Cutting a C₁₀H₁₀ hydrocarbon with one triangle into fragments: lower bounds in the Hubbard model

The molecule is C₁₀H₁₀, with the SMILES C=CC(=C)C1=C(C=C)C1=C. Its 10 carbons, numbered in that order, have one π orbital each, and the 10 bonds are 1–2–3–4, 5–6–7–8, 9–10, 3–5, 5–9 and 6–9. The Hamiltonian is H = −Σ tᵢⱼhᵢⱼ + U Σ nᵢ↑nᵢ↓, where hᵢⱼ = Σσ (c†ᵢσ cⱼσ + h.c.) hops along a bond. The hopping tᵢⱼ is 0.9 on 2–3, 3–5, 5–9, 6–7 and 6–9, and 1.1 on the other bonds, with U = 8.

We bound E₀, the lowest energy of this finite lattice model with 10 π electrons, using interacting pieces of at most six atoms.

Bounds are rounded outwards (lower ones down, upper ones up). Gaps and percentages come from the printed numbers.

From above, the best determinant found, which breaks spin symmetry with |n↑ − n↓| up to 0.96, gives −2.298 and a Lanczos vector of spin 0 over 63,504 determinants gives E₀ ≤ −3.411, with a hopping energy of −6.44. For a lower bound, put xᵢ = nᵢ − 1 and qᵢ = xᵢ²/2. Since Σxᵢ = 0, the on-site terms equal 8Σqᵢ, and any multiple μΣxᵢ can be subtracted. If H is cut into pieces, E₀ is at least the sum of their lowest eigenvalues, each taken over all electron numbers N and spins S (Anderson's bound).

Start with the stars (an atom and its neighbours). A piece that lies inside a larger one is dropped. Each term is shared equally among those of the six pieces that contain it. Here μ = 0.

piece | how many | N, S | energy ≥
−1.1h₁₂ − 0.45h₂₃ + 8q₁ + 4q₂ + (8/3)q₃ | 1 | 3, 1/2 | −0.788438
−0.45(h₂₃ + h₃₅) − 1.1h₃₄ + 4q₂ + (8/3)q₃ + 8q₄ + 2q₅ | 1 | 4, 1 | −0.955338
−0.45h₃₅ − (11/30)h₅₆ − 0.3(h₅₉ + h₆₉) + (8/3)(q₃ + q₉) + 2(q₅ + q₆) | 1 | 4, 0 | −0.557711
−(11/30)h₅₆ − 0.3(h₅₉ + h₆₉) − 0.45h₆₇ + 2(q₅ + q₆) + 4q₇ + (8/3)q₉ | 1 | 4, 0 | −0.499711
−(11/30)h₅₆ − 0.3(h₅₉ + h₆₉) − 1.1h₉,₁₀ + 2(q₅ + q₆) + (8/3)q₉ + 8q₁₀ | 1 | 4, 0 | −1.095165
−0.45h₆₇ − 1.1h₇₈ + 2q₆ + 4q₇ + 8q₈ | 1 | 3, 1/2 | −0.796626

So E₀ ≥ −0.788438 − 0.955338 − 0.557711 − 0.499711 − 1.095165 − 0.796626 = −4.692989. The pieces' ground states disagree: ⟨h₆₉⟩ is 0.13 in {5, 6, 7, 9} but 0.89 in {3, 5, 6, 9} (the trial state has 0.23), and ⟨q₃⟩ is 0.011 in {1, 2, 3} but 0.079 in {2, 3, 4, 5} (the trial state has 0.046). Moving a little of a term to the piece where it contributes the higher energy raises the sum.

The next table tunes the shares, then adds a free-electron piece that spans the whole graph (its minimum is −Σ|one-electron levels|), and then lets overlapping pieces trade terms Sᵢ·Sⱼ, xᵢxⱼ and longer hops that cancel in the sum. Each entry has its own tuned μ.

pieces | how many | atoms in each | equal | tuned | free piece | trades | gap/hopping energy | seconds
bonds | 10 | 2 | −8.554 | −8.285 | −7.425 | −7.425 | 62% | 3.1
stars | 6 | 3–4 | −4.693 | −3.632 | −3.632 | −3.599 | 2.9% | 4.9
connected triples | 12 | 3 | −5.516 | −4.172 | −4.172 | −4.104 | 11% | 6.6
connected sets of four | 15 | 4 | −5.213 | −3.632 | −3.632 | −3.575 | 2.5% | 21
bonds with all their neighbours | 6 | 5–6 | −4.423 | −3.506 | −3.506 | −3.482 | 1.1% | 25

For the bonds with all their neighbours, the three steps remove 91%, 0% and 2% of the equal shares' gap.

Here is a whole certificate on the bonds with all their neighbours, with the shares from the column “tuned” rounded. Here μ = 0.21. A piece's slack is its mean in the trial state less its bound.

piece | copies | N, S | energy ≥ | slack
−1.1h₁₂ − 0.7h₂₃ − 0.56h₃₄ − 0.27h₃₅ + 8(q₁ + q₂) + 4.19q₃ + 3.99q₄ − 0.03q₅ − 0.21(x₁ + x₂) − 0.13(x₃ + x₄) | 1 | 6, 0 | −1.007 | 0.009
−0.2h₂₃ − 0.54h₃₄ − 0.51h₃₅ − 0.36h₅₆ − 0.18h₅₉ − 0.1h₆₉ + 3.81q₃ + 4.01q₄ + 4.52q₅ + 0.72q₆ + 0.06q₉ − 0.08(x₃ + x₄) + 0.06x₅ − 0.11x₆ − 0.01x₉ | 1 | 6, 1 | −0.623 | 0.034
−0.01(h₃₅ + h₅₉ + h₆₇ + h₆₉) − 0.04h₅₆ + 0.01(q₃ + q₇) + 0.29q₅ + 0.24q₆ + 0.01(x₅ + x₆) | 1 | 4, 0 | −0.028 | 0.005
−0.11h₃₅ − 0.2h₅₆ − 0.39h₅₉ − 0.32h₆₉ − 0.61h₉,₁₀ − 0.01q₃ + 2.31q₅ + 0.62q₆ + 4.59q₉ + 4.34q₁₀ + 0.06x₅ − 0.01x₆ − 0.07(x₉ + x₁₀) | 1 | 5, 1/2 | −0.523 | 0.018
−0.43h₅₆ − 0.11h₅₉ − 0.86h₆₇ − 0.25h₆₉ − 1.1h₇₈ + 0.69q₅ + 5.7q₆ + 7.99q₇ + 8q₈ − 0.34x₅ − 0.11x₆ − 0.21(x₇ + x₈) − 0.03x₉ | 1 | 6, 0 | −0.992 | 0.039
−0.07h₅₆ − 0.21h₅₉ − 0.03h₆₇ − 0.22h₆₉ − 0.49h₉,₁₀ + 0.22q₅ + 0.72q₆ + 3.35q₉ + 3.66q₁₀ + 0.01x₆ − 0.1x₉ − 0.14x₁₀ | 1 | 5, 1/2 | −0.350 | 0.007

So E₀ ≥ −1.007 − 0.623 − 0.028 − 0.523 − 0.992 − 0.350 = −3.523. The slacks add up to 0.112, which is this certificate's gap, and 35% of that lies in the piece on {5, 6, 7, 8, 9}. The best entry in the table of all the cuts gives −3.482 ≤ E₀ ≤ −3.411.